Second-order bounds on the dipole moment μ_z of GeH

GeH has a bond of 1.61 Å, with z pointing from Ge to H. Ĥ is the Coulomb Hamiltonian of 5 electrons (28 more are frozen) in 12 orbitals: 7σ² 8σ² 4π¹ of Hartree–Fock (ROHF) in cc-pVTZ, and the 9 virtual combinations with the largest summed exchange integrals with them. Its rounded integrals define a finite-basis problem, not the continuum one. Energies are in Eh, with totals counted from E(ROHF) = −2075.930 Eh. The spin-averaged Fock levels are 7σ −0.627 (74% on Ge), 8σ −0.372 (68% on Ge), 4π −0.109/0.285, 9σ 0.564, 5π 0.775/1.554, 2δ 0.820, 6π 1.013, 10σ 1.102, 11σ 1.846 and 7π 1.880. Percentages are uncertified weights of orbitals on atoms and, below, of vectors in excitations i → a of the ROHF determinant (only the largest are listed).

ψ is the lowest of 2184 ²B₁ states (in C₂v), and A is the dipole moment μ_z, Σqz over all charges q, about the centre of nuclear charge (in D). Operators are projected on these states. Enclose ⟨A⟩ in ψ with a width quadratic in the error of the trial states φ: configuration interaction truncated by excitation rank. A sharp floor under the second level may be used. Bounds are rounded outwards. Widths are taken from the printed bounds; other table entries, intermediate steps and diagnostics use unrounded values.

As exceptions, shares of the width and ratios quoted in the text come from the printed numbers. The bound s on the sine of φ's angle to ψ is rounded up.

The one-electron matrix of A has the rounded eigenvalues −8.19, −6.1, −6.06, …, 1.58, 2.99, 3.73, and the frozen electrons add 6.52. Filling the unrounded ones from either end with 3 up spins and 2 down spins gives A₋ = −28.2 ≤ A ≤ A₊ = 21.6. The second ²B₁ level (89% 8σ → 9σ), rounded down, is β = 0.538. A verified Cholesky factorization of Ĥ − β plus a rank-one term proves that only ψ lies below it (this step needs the whole matrix, and is not timed below). Let E and a be the means in φ, r = (Ĥ − E)φ, σ = ‖r‖ and f = (A − a)φ. By Temple and Eckart, the sine of φ's angle to ψ is at most s = σ/√(σ² + (β − E)²).

For x ⊥ φ, subtracting [Ĥ, |x⟩⟨φ| − |φ⟩⟨x|] from A leaves ⟨A⟩ unchanged since ψ is an eigenstate (the hypervirial theorem). In φ, the mean becomes a′ = a − 2⟨r, x⟩ and the spread ρ = ‖f − Kx‖, where K is Ĥ − E projected off φ. Splitting ψ along and across φ then puts ⟨A⟩ between a′ ∓ 2sρ + s²(A∓ − a′ ∓ 2σ‖x‖), and solving Kx ≈ f removes the term linear in s.

CISDT has E = −0.0584 and σ = 0.05086, so s = 0.05086/√(0.05086² + 0.5964²) ≈ 0.0850. It has a = −0.111, ‖f‖ = 5.114 and ⟨r, f⟩ = −3.00×10⁻⁵. On f, K has mean 0.85839 and root mean square 0.89748, so the best multiple is x = (0.85839/0.89748²) f = 1.07 f, with ρ = 5.114×√(1 − (0.85839/0.89748)²) ≈ 1.49. With x minimizing ρ among m vectors f, Kf, …:
m | ms | ρ | ‖x‖ | a′ | 2sρ | lower | upper
0 | – | 5.11 | 0 | −0.111 | 0.869 | −1.2 | 1.0
1 | 23 | 1.49 | 5.45 | −0.111 | 0.254 | −0.58 | 0.31
2 | 52 | 0.722 | 6.09 | −0.114 | 0.123 | −0.45 | 0.17
4 | 92 | 0.238 | 6.35 | −0.112 | 0.0405 | −0.37 | 0.09
8 | 140 | 0.0353 | 6.40 | −0.112 | 0.00599 | −0.33 | 0.06
16 | 220 | 0.000769 | 6.40 | −0.112 | 0.000131 | −0.33 | 0.05
32 | 350 | 2.53×10⁻⁷ | 6.40 | −0.112 | 4.30×10⁻⁸ | −0.32 | 0.05

At m = 8 the bounds are −0.112 − 0.00599 − 0.00722×(28.09 + 0.65) and −0.112 + 0.00599 + 0.00722×(21.71 + 0.65). The two terms in ρ are then 3.1% of the width, against 79% at m = 0. The last x is 68% 8σ → 9σ, 22% 4π → 5π and 5.4% 8σ → 10σ, and its largest contributions to a′ − a are 0.00045 (7σ² 8σ² → 4π² 9σ²), −0.00035 (7σ² 8σ² → 4π² 9σ 10σ) and 0.00031 (7σ 8σ² → 9σ² 2δ).

Diagonalization gives −0.1124, from which these errors are counted. Each row uses the first m within 15% of its best width, and the last column divides its width by 0.0957, the distance from ROHF's −0.0167 to the uncertified true −0.1124 (A₋ or A₊ marks a bound no better than that):
φ | dimension | σ | s | error of a | of the last a′ | width at m = 0 | m used | lower | upper | relative width
ROHF | 1 | 0.341 | 0.536 | 0.096 | 0.012 | 27 | 2 | −11 | 9 | 210
CIS | 16 | 0.330 | 0.519 | 0.082 | 0.011 | 26 | 2 | −11 | 9 | 210
CISD | 171 | 0.0677 | 0.113 | 0.0061 | −9.6×10⁻⁵ | 3.1 | 8 | −0.50 | 0.19 | 7.2
CISDT | 768 | 0.0509 | 0.0850 | 0.0016 | 1.8×10⁻⁵ | 2.2 | 8 | −0.33 | 0.06 | 4.1
CISDTQ | 1707 | 0.00439 | 0.00736 | 2.4×10⁻⁵ | −6.9×10⁻⁷ | 0.16 | 16 | −0.1140 | −0.1112 | 0.029

From CIS to CISDTQ, s falls 71-fold, the plain width 160-fold and the corrected one 7100-fold. The ROHF value, −0.01674, is first excluded by CISDTQ, and that proves that correlation in this space lowers ⟨A⟩ by 0.0944 to 0.0973 D. ⟨A⟩ is negative, as CISDTQ is the first to prove, so that the H end is the negative one. Of the uncertified shift, −0.0957, changes of occupation (chiefly 7σ −0.027, 8σ −0.036, 4π +0.020, 9σ +0.018 and 5π +0.009) supply 0.0557. The other −0.1514 is off-diagonal, A_pq times the density matrix, with its largest terms from 7σ–8σ (2×4.01×(−0.00797) ≈ −0.064), 8σ–9σ (2×3.06×(−0.00685) ≈ −0.042) and 8σ–10σ (2×1.43×(−0.00790) ≈ −0.023).

Changing Ge–H from 1.61 Å, with new orbitals, CISDTQ gives:
Ge–H | ROHF | range | s | m | ρ | a′ | lower | upper
1.40 Å | 0.635 | [−25.5, 21] | 0.0065 | 16 | 0.00056 | 0.5498 | 0.5486 | 0.5507
1.90 Å | −1.026 | [−32.1, 22.4] | 0.0099 | 16 | 0.0011 | −1.1268 | −1.1299 | −1.1245

So ⟨A⟩ falls at each step from 1.40 Å to 1.90 Å, and it has opposite signs at 1.40 Å and 1.61 Å.